Bounds on the lowest ²Σ⁺ and ⁴Σ⁺ levels of BHeH⁵⁺ (line with spacings R and 3R/2, R = 1 bohr)

Three electrons move in the continuum around fixed nuclei: He, H and B lie on a line in that order, with spacings R and 3R/2, where R = 1. In atomic units Ĥ = h₁ + h₂ + h₃ + 1/r₁₂ + 1/r₁₃ + 1/r₂₃, with h = −∇²/2 − 2/r_He − 1/r_H − 5/r_B. Energies omit the nuclear repulsion, 2/1 + 5/1.5 + 10/2.5 ≈ 9.333. The point group is C∞v, of whose rotations about the z axis only multiples of 45° are used to sort the states. In each of the sectors ²Σ⁺ (totally symmetric) and ⁴Σ⁺, the levels are E₀ ≤ E₁ ≤ …, with each multiplet counted once. Enclose E₀.

Bounds are rounded outwards (lower ones and ρ down, upper ones up). Percentage gaps come from the printed numbers.

The simplest bound unites the centres. With the hydrogen-like g_A = −∇²/2 − 8/r_A, h = (1/4)g_He + (1/8)g_H + (5/8)g_B, so dropping the repulsion and filling each g's shells gives at least −72 for doublets (1s² 2s) and −48 for quartets (1s 2s 2p). The states of h below −2.07 are counted by the eigenvalues above 1 of its Birman–Schwinger kernel. Expanding that in 1518 Sturmians, with a bound on the rest, shows that eigenvalue number 19 is at most 0.95, so there are only 18: 8×σ + 4×π + δ. Gaussian orbitals |i⟩ approximate those, and 7×σ + 3×π + δ more allow for correlation. Bounds on their residuals prove h ≥ Σ eᵢ|i⟩⟨i| − 2.07(1 − P), where P projects on all 33. These are the main ones used below, with their radius about the centre of charge, their mean inverse distance from each kind of centre (which shows where they sit) and their e:

orbital | √⟨r²⟩ | ⟨1/r_He⟩ | ⟨1/r_H⟩ | ⟨1/r_B⟩ | e
1σ | 0.878 | 0.40 | 0.67 | 5.00 | −13.971
2σ | 1.18 | 1.13 | 1.46 | 0.81 | −5.601
3σ | 1.48 | 1.50 | 0.95 | 0.86 | −4.702
1π | 1.26 | 0.41 | 0.65 | 1.26 | −4.541
4σ | 1.7 | 0.33 | 0.48 | 1.30 | −4.244
5σ | 1.7 | 0.92 | 1.15 | 0.76 | −3.049
1δ | 2.0 | 0.40 | 0.53 | 0.61 | −2.585

Without repulsion a configuration has its bare energy, the sum of its e. Bazley's projection restores part of the repulsion: by Cauchy–Schwarz, 1/r₁₂ is at least the operator that is (Q r₁₂ Q)⁻¹ on a set Q of orbital pairs and 0 elsewhere. One use of it is to split Ĥ into pairs, as half the sum of hᵢ + hⱼ + 2/rᵢⱼ. Each term is then above −18.390 (³Σ⁺) as a triplet and −22.627 (¹Σ⁺) as a singlet. That gives (3/4)(−18.390 − 22.627) ≥ −30.763 for doublets, which have on average 3/2 pairs of each kind, and (3/2)(−18.390) ≥ −27.585 for quartets, whose three pairs are all triplets. With the three projected repulsions kept together, a state with an electron outside P is only known to lie above the other two electrons' bound plus that electron's −2.07. That is a ceiling on the bounds, at −25.188 − 2.07 = −27.258 for doublets and −18.927 − 2.07 = −20.997 for quartets. With all pairs in Q, the sectors with the lowest bounds are:

sector | lowest configuration | bare | configurations | E₀ ≥
²Σ⁺ | (1σ)² 2σ | −13.971 − 13.971 − 5.601 = −33.543 | 2013 | −29.603
²Π | (1σ)² 1π | −13.971 − 13.971 − 4.541 = −32.483 | 2394 | −27.793
²Δ | (1σ)² 1δ | −13.971 − 13.971 − 2.585 = −30.527 | 1391 | ceiling
⁴Σ⁺ | 1σ 2σ 3σ | −13.971 − 5.601 − 4.702 = −24.274 | 827 | −22.271
⁴Π | 1σ 2σ 1π | −13.971 − 5.601 − 4.541 = −24.113 | 1120 | −21.915
⁴Σ⁻ | 1σ (1π)² | −13.971 − 4.541 − 4.541 = −23.053 | 507 | ceiling
⁴Δ | 1σ 2σ 1δ | −13.971 − 5.601 − 2.585 = −22.157 | 625 | ceiling
⁴Φ | 1σ 1π 1δ | −13.971 − 4.541 − 2.585 = −21.097 | 259 | ceiling

The next bare energies in ²Σ⁺ are (1σ)² 3σ at −32.644, (1σ)² 4σ at −32.186 and (1σ)² 5σ at −30.991. The next bare energies in ⁴Σ⁺ are 1σ 2σ 4σ at −23.816, 1σ 3σ 4σ at −22.917 and 1σ 2σ 5σ at −22.621. With Q limited to pairs of the lowest orbitals (34 s in all), the ceiling and the first two levels' bounds are:

orbitals | ²Σ⁺ ceiling | E₀ ≥ | E₁ ≥ | ⁴Σ⁺ ceiling | E₀ ≥ | E₁ ≥
2 | −27.719 | −30.352 | −30.044 | −21.042 | −23.675 | −23.217
3 | −27.700 | −30.065 | −29.875 | −21.017 | −23.192 | −22.442
5 | −27.695 | −30.060 | −29.870 | −21.017 | −23.192 | −22.442
8 | −27.654 | −30.018 | −28.866 | −21.015 | −22.438 | −21.995
12 | −27.638 | −29.994 | −28.814 | −21.010 | −22.352 | −21.890
18 | −27.625 | −29.981 | −28.791 | −21.009 | −22.341 | −21.863
25 | −27.555 | −29.906 | −28.696 | −21.004 | −22.309 | −21.821
33 | −27.258 | −29.603 | −28.363 | −20.997 | −22.271 | −21.785

For a normalized ψ of K symmetrized correlated Gaussians, λ = ⟨Ĥ⟩ is an upper bound and r = (Ĥ − λ)ψ is the residual. If λ < ρ ≤ E₁, then (Ĥ − E₀)(Ĥ − ρ) ≥ 0, which gives Temple's E₀ ≥ λ − ‖r‖²/(ρ − λ). Even with half its kinetic energy, h is certified to stay above −30. So with T the electrons' kinetic energy and any s > 0, Ĥ + c ≥ (T + s)/2 for c = 90 + s/2. Dividing the product by Ĥ + c discounts the residual's short wavelengths, and gives the weighted bound E₀ ≥ λ − μ(ρ + c)/(ρ − λ) for a certified μ ≥ 2⟨r|(T + s)⁻¹|r⟩. Both norms are rounded up far enough to cover the rounding of λ.

²Σ⁺ has ρ = −28.363, s = 20 and c = 100:

K | λ | ‖r‖² | μ | Temple's bound | weighted bound | seconds
4 | −29.014 | 211 | 0.508 | −353.2 | −84.916 | 0.3
8 | −29.233 | 156 | 0.219 | −208.6 | −47.266 | 0.5
16 | −29.334 | 105 | 0.0834 | −137.5 | −35.487 | 1.4
32 | −29.370 | 56.3 | 0.0210 | −85.3 | −30.864 | 3.8
64 | −29.378 | 26.4 | 0.00462 | −55.4 | −29.705 | 11
128 | −29.3806 | 13.0 | 0.000796 | −42.2 | −29.4367 | 34
256 | −29.38095 | 7.27 | 0.000123 | −36.53 | −29.38961 | 120

In the last row ρ − λ = 1.01795, so the weighted bound subtracts 0.000123·71.637/1.01795 ≤ 0.00866.

⁴Σ⁺ has ρ = −21.785, s = 20 and c = 100:

K | λ | ‖r‖² | μ | Temple's bound | weighted bound | seconds
4 | −21.898 | 139 | 0.338 | −1252.0 | −255.851 | 0.3
8 | −22.053 | 102 | 0.195 | −402.7 | −78.964 | 0.6
16 | −22.170 | 68.2 | 0.0958 | −199.4 | −41.633 | 1.3
32 | −22.221 | 43.3 | 0.0383 | −121.6 | −29.092 | 3.5
64 | −22.240 | 24.6 | 0.0121 | −76.4 | −24.321 | 10
128 | −22.245 | 12.3 | 0.00281 | −49.0 | −22.723 | 31
256 | −22.247 | 7.80 | 0.000632 | −39.2 | −22.354 | 130

In the last row ρ − λ = 0.462, so the weighted bound subtracts 0.000632·78.215/0.462 ≤ 0.107.

Here are the lower bounds together. In brackets is each one's gap to the best upper bound, relative to the ionization energy (the ion's ground energy, from a separate trial function, less this level's upper bound: −24.971 + 29.380 = 4.409 for ²Σ⁺) and the mean electron repulsion (1.945 for ⁴Σ⁺).

method | ²Σ⁺ | ⁴Σ⁺
united centres | −72 (967%) | −48 (1324%)
bare | −33.543 (94%) | −24.274 (104%)
pairs | −30.763 (31%) | −27.585 (274%)
Bazley, 33 orbitals | −29.603 (5.0%) | −22.271 (1.2%)
Temple | −36.53 (162%) | −39.2 (872%)
weighted | −29.38961 (0.20%) | −22.354 (5.5%)
E₀ ∈ | [−29.38961, −29.38095] | [−22.271, −22.247]

⁴Σ⁺ − ²Σ⁺ is in [7.10995, 7.14261], and the first row whose bound on ⁴Σ⁺ proves that order is "bare". Adding at least 9.333 for the centres puts ²Σ⁺ above −20.057, at least 3.915 above separated ground-state B³⁺ + He⁺ + H⁺ (at most −(5 − 5/16)² − 2 ≤ −23.972, by a screened 1s² trial function). Adding at least 9.333 for the centres puts ⁴Σ⁺ above −12.938, at least 2.062 above separated ground-state B⁴⁺ + He⁺ + H (−25/2 − 2 − 1/2 = −15). The lowest doublet is ²Σ⁺, as the same methods give ²Π ≥ −27.793 and at least −27.258 in every other sector. The lowest quartet is ⁴Σ⁺, as the same methods give ⁴Π ≥ −21.915 and at least −20.997 in every other sector. The last trial functions have these means, which are not bounds (Σ runs over the electrons or their pairs, and equivalent centres are averaged):

state | kinetic energy | r₁₂ | Σ1/rᵢⱼ | Σ1/r_He | Σ1/r_H | Σ1/r_B
²Σ⁺ | 23.998 | 1.62 | 3.822 | 2.553 | 2.681 | 9.883
⁴Σ⁺ | 17.468 | 1.88 | 1.945 | 3.111 | 2.973 | 6.493